Completing the square for He₄H₅¹²⁺ as a centred tetrahedron with a larger concentric tetrahedron

Nucleus 1 (charge 1) is at the origin; nuclei 2–5 (charge 2) are 0.4 from the origin along (1,1,1), (1,−1,−1), (−1,1,−1) and (−1,−1,1); nuclei 6–9 (charge 1) are 0.8 from the origin along (1,1,1), (1,−1,−1), (−1,1,−1) and (−1,−1,1). They are held fixed. An electron in ℝ³, at distances r₁, …, r₉ from them, has H = −½Δ − 1/r₁ − 2/r₂ − 2/r₃ − 2/r₄ − 2/r₅ − 1/r₆ − 1/r₇ − 1/r₈ − 1/r₉ in atomic units. We bound its ground energy E from below by an inequality that holds point by point.

Bounds are rounded outwards (lower ones down, upper ones up). Gaps, and the percentages of them closed, come from the printed numbers.

For any real vector field F, ‖∇ψ + Fψ‖² ≥ 0 shows that E is at least the infimum of W = V + ½div F − ½|F|², V being H's potential. With unit vectors uᵢ pointing away from the nuclei, div uᵢ = 2/rᵢ. So F = u₁ + 2u₂ + 2u₃ + 2u₄ + 2u₅ + u₆ + u₇ + u₈ + u₉ cancels V exactly, but reaches |F| = 13 far away and proves only E ≥ −84.5.

The point group Td makes the sites within {2–5} and {6–9} equivalent. The distances are
site | to 1 | to 2–5 | to 6–9
1 | – | 0.4 (×4) | 0.8 (×4)
2 | 0.4 | 0.653 (×3) | 0.4, 1.01 (×3)
6 | 0.8 | 0.4, 1.01 (×3) | 1.31 (×3)

Keep those cusps but let F = Σ fᵢuᵢ weaken with tᵢ = rᵢ/(rᵢ + 0.6). Then V + ½div F = Σ [(fᵢ − Zᵢ)/rᵢ + ½uᵢ·∇fᵢ], Zᵢ being the charges. Tuning the coefficients, and then searching among round ones nearby, gives
f₁ = 1 − 1.5t₁ + t₁² + 4t₁(t₂+t₃+t₄+t₅) + 1.2t₁(t₆+t₇+t₈+t₉),
f₂ = 2 − 5.3t₂ − 0.5t₂² + 2.7t₂t₁ + 2.7t₂(t₃+t₄+t₅) + 1.3t₂t₆ − 0.7t₂(t₇+t₈+t₉),
f₆ = 1 − 2.1t₆ − 5.6t₆² + 0.6t₆t₁ − 2.4t₆t₂ − 2t₆(t₃+t₄+t₅) + 1.5t₆(t₇+t₈+t₉),
and the others by symmetry. Far away every t is 1, so Σ fᵢ = 21.3 + 4×6.2 + 4×(−10) = 6.1 and W = −18.605. At some nearer points, in floating point, with W from the two rounded columns before it:
point | all tᵢ | all fᵢ | V + ½div F | ½F² | W
midway 1–2 | 0.25 0.25 0.46 0.46 0.46 0.50 0.60 0.60 0.60 | 2.99 1.59 1.03 1.03 1.03 −1.70 −2.68 −2.68 −2.68 | −19.684 | 0.428 | −20.112
midway 2–6 | 0.50 0.25 0.58 0.58 0.58 0.25 0.66 0.66 0.66 | 5.81 1.89 1.61 1.61 1.61 −0.08 −3.82 −3.82 −3.82 | −13.269 | 5.834 | −19.103
midway 2–3 | 0.28 0.35 0.35 0.49 0.49 0.54 0.54 0.61 0.61 | 3.29 1.40 1.40 1.05 1.05 −2.10 −2.10 −2.92 −2.92 | −18.090 | 2.323 | −20.413
midway 2–7 | 0.39 0.46 0.25 0.53 0.53 0.58 0.46 0.64 0.64 | 4.41 1.37 1.76 1.19 1.19 −2.61 −1.41 −3.25 −3.25 | −15.863 | 4.579 | −20.442
midway 6–7 | 0.43 0.40 0.40 0.56 0.56 0.52 0.52 0.65 0.65 | 5.11 1.67 1.67 1.40 1.40 −2.14 −2.14 −3.59 −3.59 | −13.649 | 6.883 | −20.532
At a nucleus W stays finite, but can depend on the direction of approach: −20.45 at 1, −20.65 ± 0.05 at 2 and −18.53 ± 1.44 at 6. The lowest value that a search finds is −20.742, at the distances 0.53, 0.29, 0.88, 0.67, 0.67, 0.46, 1.3, 0.97, 0.97 from the nuclei. Points prove nothing between them, so interval arithmetic covers space, up to symmetry, with about 200000 boxes, and proves W ≥ −20.75 in all of them and beyond. Hence E ≥ −20.75.

W is concave in the coefficients, so tuning them is a convex problem. The proved floors below come from unrounded coefficients, tuned with a penalty on their size and a margin far away to spare boxes; the last column is the optimum without those, on sample points and uncertified. If ten million boxes give no proof, the penalty is raised, and the table counts only the last try. Gaps are measured from the top of −20.4162 ≤ E ≤ −20.4128, which 20 Sturmian shells give in 1.9 s.
terms in fᵢ | coefficients | E ≥ | gap/(−E) | boxes | time | optimum
tᵢ | 3 | −25.6 | 25% | 3000 | 0.5 s | −25.5
up to tᵢ² | 6 | −21.9 | 7.3% | 100000 | 0.5 s | −21.9
up to tᵢ⁴ | 12 | −21.11 | 3.4% | 200000 | 0.8 s | −21.01
up to tᵢ², tᵢtⱼ | 16 | −20.57 | 0.77% | 3000000 | 25 s | −20.51
up to tᵢ³, tᵢtⱼ | 19 | −20.57 | 0.77% | 3000000 | 24 s | −20.45
up to tᵢ⁴, tᵢtⱼ, tᵢ²tⱼ, tᵢtⱼ² | 42 | −20.502 | 0.44% | 5000000 | 43 s | −20.418

From the optimum −21.9, two more powers of tᵢ close 60% of the gap, and the products tᵢtⱼ instead close 93%. Leaving out one product and its symmetric partners lowers the optimum −20.51 to −20.61 for t₁t₂ (0.4 apart), −20.57 for t₁t₆ (0.8 apart), −20.55 for t₂t₆ (0.4 apart), −20.54 for t₂t₇ (1.01 apart) and −20.53 for t₆t₇ (1.31 apart), but widens the fourth row's optimal gap by under a fifth for t₂t₃ (0.653 apart).